At which order in the interaction does each density-matrix bound fail? SiBr₂ with Si–Br1 at 4.5 Å, (8e, 7o)

The model geometry is C2v, with these bond lengths in Å: each Si–Br 2.26. Angle: Br1–Si–Br2 102°. From there Si–Br1 is set to 4.5 Å, the pieces moving rigidly. H is the Coulomb Hamiltonian of 8 electrons in the 7 active orbitals of a ¹A′ CASSCF/cc-pVDZ solution, with 38 inner orbitals (28 a′, 10 a″) kept full. The orbitals listed are the canonical Hartree–Fock orbitals of this H. This finite model is defined by its integrals in double precision, and its lower bounds say nothing about the continuum.

Orbitals (Cs labels; main atomic weights):
1 (a′): σ(Si–Br2); Si 3s 62%, Br2 4p 35%
2 (a″): Br2 4pπ
3 (a′): nonbonding; Br2 4p 37%, Si 3p 31%, Si 3s 30%
4 (a′): σ(Si–Br1); Br1 4p 77%, Si 3p 23%
5 (a′): σ*(Si–Br1); Si 3p 72%, Br1 4p 23%
6 (a″): Si 3pπ
7 (a′): σ*(Si–Br2); Si 3p 55%, Br2 4p 26%, non-valence 10%

The determinant Φ with occupations |2222000⟩ lies at −5433.5979 hartree. E is H's lowest singlet eigenvalue, in millihartree (mEh) from there, and −E will be called the correlation energy. Now let F be Φ's Fock operator and H(λ) = F + λ(H − F), with integrals again in double precision. E(λ) is its lowest singlet eigenvalue minus ⟨Φ|H(λ)|Φ⟩. How do the lower bounds on E(λ)/λ² depend on λ?

Energy bounds are rounded outwards (lower ones down, upper ones up). The gaps and percentages that follow come from the printed numbers.

⟨H⟩ is linear in the one- and two-electron density matrices (the moments), so its minimum under conditions that every state obeys is a lower bound, here certified in interval arithmetic. The minimizing moments are called the optimum. With annihilators a, occupations n = a†a and their total N, ⟨B†B⟩ ≥ 0 for any linear combination B of monomials aa (D), a†a† (Q) or a†a (G). For aaa (T1) or a†aa (T2), the three-electron terms cancel in ⟨B†B + BB†⟩ ≥ 0. The moments are spin-invariant, and obey the sum rules ⟨X(N − 8)⟩ = ⟨XS_z⟩ = 0 for X = 1 or a†a.

The orbital energies are −722, −506, −502, −259, −93, −29, 151 mEh. As λ → 0, E/λ² tends to the MP2 energy. In it, moving electrons i,j → a,b gives −c(x² + y² − xy)/Δ, with the repulsion integrals x = (i,a|j,b) and y = (i,b|j,a), the rise Δ in orbital energies, and c = 1, 2 or 4 orderings of the indices. The largest terms are:
4,4 → 5,5: (4,5|4,5) = 104, so −104²/332 = −32.6
3,3 → 7,7: (3,7|3,7) = 70, so −70²/1306 = −3.8
1,3 → 6,6: (1,6|3,6) = 44, so −2×44²/1166 = −3.3
2,3 → 6,7: (2,6|3,7) = −30 and (2,7|3,6) = −1, so −4×(30² + 1² − 30×1)/1130 = −3.1
1,1 → 7,7: (1,7|1,7) = 67, so −67²/1746 = −2.6
3,3 → 6,6: (3,6|3,6) = 47, so −47²/946 = −2.3
1,1 → 6,6: (1,6|1,6) = 53, so −53²/1386 = −2.0
From unrounded integrals, all terms add up to −57.53 (uncertified).

Bounds on E/λ², from above by the numerically exact full-CI state Ψ, with each gap as a share of that correlation energy. Pauli caps each spin orbital at one electron, and – was not solved.
λ | weight of Φ | upper | D+Pauli | DQ | DG | DQG | DQG+T1 | DQG+T1+T2
1/32 | 0.99988 | −58.049 | −59795 (102908%) | −127.9 (120%) | −69.22 (19%) | −59.527 (2.5%) | −58.524 (0.82%) | –
1/16 | 0.99951 | −58.618 | −30241 (51490%) | −128.0 (118%) | −69.93 (19%) | −60.137 (2.6%) | −59.101 (0.82%) | –
1/8 | 0.9979 | −59.8958 | −15424 (25651%) | −128.4 (114%) | −71.60 (20%) | −61.523 (2.7%) | −60.410 (0.86%) | −59.8965 (0.0012%)
1/4 | 0.9904 | −63.0854 | −7958 (12515%) | −130.9 (107%) | −76.14 (21%) | −65.016 (3.1%) | −63.708 (0.99%) | −63.0890 (0.0057%)
1/2 | 0.9402 | −72.6788 | −4156 (5618%) | −144.1 (98%) | −91.00 (25%) | −75.58 (4.0%) | −73.744 (1.5%) | −72.7012 (0.031%)
1 | 0.545 | −104.0368 | −2188 (2003%) | −227.8 (119%) | −138.8 (33%) | −110.36 (6.1%) | −106.39 (2.3%) | −104.2024 (0.16%)
2 | 0.029 | −158.71 | −1218 (667%) | −498 (214%) | −211.7 (33%) | −181.9 (15%) | −171.74 (8.2%) | −165.07 (4.0%)
−1/2 | 0.9673 | −54.2846 | −5838 (10654%) | −157.8 (191%) | −65.44 (21%) | −56.30 (3.7%) | −55.076 (1.5%) | −54.3063 (0.040%)
−1 | 0.775 | −61.657 | −3151 (5011%) | −312 (406%) | −75.66 (23%) | −66.47 (7.8%) | −64.18 (4.1%) | −61.967 (0.50%)
seconds at λ = 1 | – | – | 0.04 | 0.04 | 0.07 | 0.09 | 0.2 | 1.3

If a gap in E goes as λᵖ, then doubling λ multiplies the gap in E/λ² by 2ᵖ⁻².
conditions | λ | p
D+Pauli | 1/32 to 1/16 | 2 + log₂(30182.382/59736.951) = 1.0
DQ | 1/32 to 1/16 | 2 + log₂(69.382/69.851) = 2.0
DG | 1/32 to 1/16 | 2 + log₂(11.312/11.171) = 2.0
DQG | 1/32 to 1/16 | 2 + log₂(1.519/1.478) = 2.0
DQG+T1 | 1/32 to 1/16 | 2 + log₂(0.483/0.475) = 2.0
DQG+T1+T2 | 1/4 to 1/2 | 2 + log₂(0.0224/0.0036) = 4.6
To judge by these couplings: D+Pauli fails already at first order; DQ, DG, DQG and DQG+T1 get the second-order (MP2) term wrong; DQG+T1+T2 has an error that falls much faster than λ².

An eigenvalue is the least value of a condition's mean square over B with coefficients of norm 1. These are uncertified, like the moments below (– if above −10⁻⁵).
λ | 1/8 | 1/4 | 1/2 | 1 | 2 | −1/2 | −1
G at the DQ optimum | −0.0098 | −0.039 | −0.17 | −1.0 | −2.0 | −0.21 | −1.1
T1 at the DQG optimum | −0.00006 | −0.00027 | −0.0014 | −0.015 | −0.094 | −0.0011 | −0.0083
T2 at the DQG optimum | −0.00010 | −0.00040 | −0.0020 | −0.022 | −0.17 | −0.0026 | −0.012

At λ = 1/4, the DQ optimum violates G, for example on orbitals 2 [Br2 4pπ] and 3 [nonbonding]. Take B₁ = a†₃↓a₂↓ and B₂ = a†₂↑a₃↑.
rounded mean of | Ψ | DQ
B₁†B₁ = n₂↓(1−n₃↓) = n₂↓ − n₂↓n₃↓ | 0.0007 | 0.0002
B₂†B₂ = (1−n₂↑)n₃↑ = n₃↑ − n₂↑n₃↑ | 0.0001 | −0.0006
B₁†B₂ = a†₂↓a₃↓a†₂↑a₃↑ = a†₂↑a†₂↓a₃↓a₃↑ | 0.0001 | 0.0019
The last column's −0.0006 for B₂ is already impossible, and the cross term makes it worse. For B = B₁ − B₂, ⟨B†B⟩ = 0.0002 − 0.0006 − 2×0.0019 = −0.0042, against 0.0006 in Ψ.

At λ = 1/4, the DQG optimum violates T1, for example on orbitals 1 [σ(Si–Br2)], 3 [nonbonding], 5 [σ*(Si–Br1)] and 6 [Si 3pπ]. Take B₁ = a₆↑a₅↑a₃↓ and B₂ = a₆↑a₅↑a₁↓ (braces are anticommutators).
rounded mean of | Ψ | DQG
{B₁†, B₁} = n₃↓n₅↑n₆↑ + (1−n₃↓)(1−n₅↑)(1−n₆↑) = 1 − n₃↓ − n₅↑ − n₆↑ + n₃↓n₅↑ + n₃↓n₆↑ + n₅↑n₆↑ | 0.00030 | 0.00028
{B₂†, B₂} = n₁↓n₅↑n₆↑ + (1−n₁↓)(1−n₅↑)(1−n₆↑) | 0.00015 | 0.00001
{B₁†, B₂} = [n₅↑n₆↑ − (1−n₅↑)(1−n₆↑)]a†₃↓a₁↓ = −(1 − n₅↑ − n₆↑)a†₃↓a₁↓ | −0.00013 | −0.00026
In the last column the cross term's size exceeds the Cauchy–Schwarz limit √(0.00028×0.00001) = 0.00005. For B = B₁ + B₂, ⟨B†B + BB†⟩ = 0.00028 + 0.00001 − 2×0.00026 = −0.00023, against 0.00019 in Ψ.

At λ = 1/4, the DQG optimum violates T2, for example on orbitals 1 [σ(Si–Br2)], 3 [nonbonding], 5 [σ*(Si–Br1)] and 7 [σ*(Si–Br2)]. Take B₁ = a†₅↓a₇↑a₁↑ and B₂ = a†₅↓a₇↑a₃↑.
rounded mean of | Ψ | DQG
{B₁†, B₁} = n₁↑(1−n₅↓)n₇↑ + (1−n₁↑)n₅↓(1−n₇↑) = n₅↓ − n₁↑n₅↓ + n₁↑n₇↑ − n₅↓n₇↑ | 0.00045 | 0.00040
{B₂†, B₂} = n₃↑(1−n₅↓)n₇↑ + (1−n₃↑)n₅↓(1−n₇↑) | 0.00027 | 0.00009
{B₁†, B₂} = [(1−n₅↓)n₇↑ − n₅↓(1−n₇↑)]a†₁↑a₃↑ = −(n₅↓ − n₇↑)a†₁↑a₃↑ | 0.00026 | 0.00032
In the last column the cross term's size exceeds the Cauchy–Schwarz limit √(0.00040×0.00009) = 0.00019. For B = B₁ − B₂, ⟨B†B + BB†⟩ = 0.00040 + 0.00009 − 2×0.00032 = −0.00015, against 0.00020 in Ψ.

At λ = 2, the DQ optimum violates G, for example on orbitals 4 [σ(Si–Br1)] and 7 [σ*(Si–Br2)]. For B = a†₄↑a₇↓, B†B = (1−n₄↑)n₇↓ = n₇↓ − n₄↑n₇↓ has the mean 0.192 in Ψ, but −0.340 in that optimum.

At λ = −1, the DG optimum violates Q, for example on orbitals 2 [Br2 4pπ], 4 [σ(Si–Br1)] and 5 [σ*(Si–Br1)]. Take B₁ = a†₄↑a†₄↓, B₂ = a†₄↑a†₅↓ and B₃ = a†₂↑a†₂↓.
rounded mean of | Ψ | DG
B₁†B₁ = (1−n₄↑)(1−n₄↓) = 1 − n₄↑ − n₄↓ + n₄↑n₄↓ | 0.111 | 0.122
B₂†B₂ = (1−n₄↑)(1−n₅↓) = 1 − n₄↑ − n₅↓ + n₄↑n₅↓ | 0.049 | 0.052
B₃†B₃ = (1−n₂↑)(1−n₂↓) = 1 − n₂↑ − n₂↓ + n₂↑n₂↓ | 0.010 | 0.022
B₁†B₂ = −(1 − n₄↑)a†₅↓a₄↓ | 0.072 | 0.070
B₁†B₃ = a₄↓a₄↑a†₂↑a†₂↓ = a†₂↑a†₂↓a₄↓a₄↑ | 0.003 | 0.013
B₂†B₃ = a₅↓a₄↑a†₂↑a†₂↓ = a†₂↑a†₂↓a₅↓a₄↑ | −0.001 | −0.019
For B = B₁ − 2B₂ − 2B₃, the last column gives ⟨B†B⟩ = 0.122 + 4×0.052 + 4×0.022 − 4×0.070 − 4×0.013 − 8×0.019 = −0.066, against 0.039 in Ψ.

The DQ gap is 3.6 times the DG gap with repulsion (λ = 1), and 18 times it with attraction (λ = −1).